Anticommuting sets for a multi-spin Ising model in a transverse field on an infinite decorated chain of three sites per cell

Each site has a spin ½ with Pauli matrices X, Y, Z, and a string is a product of these. H is the sum of h over all shifts of the site numbers by multiples of 3. Enclose the ground-state energy per cell, e₀, for
  (a) h = 3Z₁Z₂Z₄Z₆ + 2Z₁Z₄Z₅ − 5X₁ − 4X₂ − 4X₃
  (b) h = −2Z₁Z₂Z₄Z₆ − 2Z₁Z₄Z₅ − 3X₁ − 2X₂ − 3X₃
  (c) h = Z₁Z₂Z₄Z₆ + 3Z₁Z₄Z₅ − X₁ − 4X₂ − X₃

Bounds are rounded outwards (lower ones down, upper ones up). Percentages come from the rounded numbers as printed.

(a) Giving each term its own lowest eigenvalue, e₀ ≥ −18. After averaging the state over shifts, a string and its shifts have the same mean. These terms anticommute:
  Z₁Z₂Z₄Z₆ with X₁, X₂, X₄, X₆
  Z₁Z₄Z₅ with X₁, X₄, X₅
A sum Σ aP of mutually anticommuting strings squares to Σ a², so it is at least −√(Σ a²). Splitting the terms into such groups,
  −5X₁ + 3Z₁Z₂Z₄Z₆ ≥ −√(25 + 9) = −√34
  −4X₅ + 2Z₁Z₄Z₅ ≥ −√(16 + 4) = −2√5
  −4X₃ ≥ −4
and e₀ ≥ −4 − 2√5 − √34 ≥ −14.3031.

Putting a = ⟨P⟩ gives Σ⟨P⟩² ≤ 1 on any such set. These inequalities can be added with weights, even where the sets overlap. The weighted sets
  1 × {Z₁Z₄Z₅, X₁}
  4 × {Z₁Z₄Z₅, X₅}
  4 × {Z₁Z₂Z₄Z₆, X₁}
  4 × {Z₁Z₂Z₄Z₆, X₆}
add up to 8⟨Z₁Z₂Z₄Z₆⟩² + 5⟨Z₁Z₄Z₅⟩² + 5⟨X₁⟩² + 4⟨X₂⟩² + 4⟨X₃⟩² ≤ 13. By Cauchy–Schwarz, with each squared coupling divided by its coefficient in that sum,
  ⟨h⟩² ≤ 13·(9/8 + 4/5 + 25/5 + 16/4 + 16/4) = 7761/40,
so e₀ ≥ −13.9293.

For an upper bound, start from the state with X₁ = X₂ = X₃ = 1, repeated every three sites. With c = cos θ and s = sin θ, U = exp(iθG/2) has U†PU = cP + i·sPG if P anticommutes with G. Apply U, with all its repeats, for
  G = Z₁Z₂Z₄Y₆, c₁ = 40/41, s₁ = −9/41
Only products of the fixed strings have nonzero means in the starting state, so ⟨Z₁Z₂Z₄Z₆⟩ = s₁ = −9/41, ⟨Z₁Z₄Z₅⟩ = 0, ⟨X₁⟩ = c₁² = 1600/1681, ⟨X₂⟩ = ⟨X₃⟩ = c₁ = 40/41. This gives ⟨h⟩ = 3·(−9/41) − 5·(1600/1681) − 4·(40/41) − 4·(40/41) ≤ −13.2224.

Hence −13.9293 ≤ e₀ ≤ −13.2224, a gap of 5.3% of the trial energy's depth below the spectrum's mean (at 0). A ring of 12 sites gives −13.401 (uncertified).

(b) Term by term, e₀ ≥ −12. Grouping the terms,
  −3X₁ − 2Z₁Z₄Z₅ ≥ −√(9 + 4) = −√13
  −3X₆ − 2Z₁Z₂Z₄Z₆ ≥ −√(9 + 4) = −√13
  −2X₂ ≥ −2
and e₀ ≥ −2 − 2√13 ≥ −9.2112.

The weighted sets
  2 × {Z₁Z₄Z₅, X₁}
  2 × {Z₁Z₄Z₅, X₅}
  1 × {Z₁Z₂Z₄Z₆, X₁}
  3 × {Z₁Z₂Z₄Z₆, X₆}
add up to 4⟨Z₁Z₂Z₄Z₆⟩² + 4⟨Z₁Z₄Z₅⟩² + 3⟨X₁⟩² + 2⟨X₂⟩² + 3⟨X₃⟩² ≤ 8. By Cauchy–Schwarz,
  ⟨h⟩² ≤ 8·(4/4 + 4/4 + 9/3 + 4/2 + 9/3) = 80,
so e₀ ≥ −4√5 ≥ −8.9443.

For an upper bound, start from the state with X₁ = X₂ = X₃ = 1, repeated every three sites. Apply U, with all its repeats, in turn for
  G = Z₁Z₄Y₅, c₁ = 24/25, s₁ = 7/25
  G = Z₁Z₂Z₄Y₆, c₂ = 40/41, s₂ = 9/41
Then ⟨Z₁Z₂Z₄Z₆⟩ = s₂ = 9/41, ⟨Z₁Z₄Z₅⟩ = s₁ = 7/25, ⟨X₁⟩ = c₁²c₂² = 36864/42025, ⟨X₂⟩ = c₁c₂ = 192/205, ⟨X₃⟩ = c₂ = 40/41. This gives ⟨h⟩ = −2·(9/41) − 2·(7/25) − 3·(36864/42025) − 2·(192/205) − 3·(40/41) ≤ −8.4306.

Hence −8.9443 ≤ e₀ ≤ −8.4306, a gap of 6.1% of the trial energy's depth below the spectrum's mean (at 0). A ring of 12 sites gives −8.449.

(c) Term by term, e₀ ≥ −10. Grouping the terms,
  −4X₅ + 3Z₁Z₄Z₅ ≥ −√(16 + 9) = −5
  −X₆ + Z₁Z₂Z₄Z₆ ≥ −√(1 + 1) = −√2
  −X₁ ≥ −1
and e₀ ≥ −6 − √2 ≥ −7.4143.

The weighted sets
  1 × {Z₁Z₄Z₅, X₁}
  8 × {Z₁Z₄Z₅, X₅}
  1 × {Z₁Z₂Z₄Z₆, X₁}
  2 × {Z₁Z₂Z₄Z₆, X₆}
add up to 3⟨Z₁Z₂Z₄Z₆⟩² + 9⟨Z₁Z₄Z₅⟩² + 2⟨X₁⟩² + 8⟨X₂⟩² + 2⟨X₃⟩² ≤ 12. By Cauchy–Schwarz,
  ⟨h⟩² ≤ 12·(1/3 + 9/9 + 1/2 + 16/8 + 1/2) = 52,
so e₀ ≥ −2√13 ≥ −7.2112.

For an upper bound, start from the state with X₁ = X₂ = X₃ = 1, repeated every three sites. Apply U, with all its repeats, in turn for
  G = Z₁Z₄Y₅, c₁ = 15/17, s₁ = −8/17
  G = Z₁Z₂Z₄Y₆, c₂ = 40/41, s₂ = −9/41
Then ⟨Z₁Z₂Z₄Z₆⟩ = s₂ = −9/41, ⟨Z₁Z₄Z₅⟩ = s₁ = −8/17, ⟨X₁⟩ = c₁²c₂² = 360000/485809, ⟨X₂⟩ = c₁c₂ = 600/697, ⟨X₃⟩ = c₂ = 40/41. This gives ⟨h⟩ = −9/41 + 3·(−8/17) − 360000/485809 − 4·(600/697) − 40/41 ≤ −6.7912.

Hence −7.2112 ≤ e₀ ≤ −6.7912, a gap of 6.2% of the trial energy's depth below the spectrum's mean (at 0). A ring of 12 sites gives −6.829.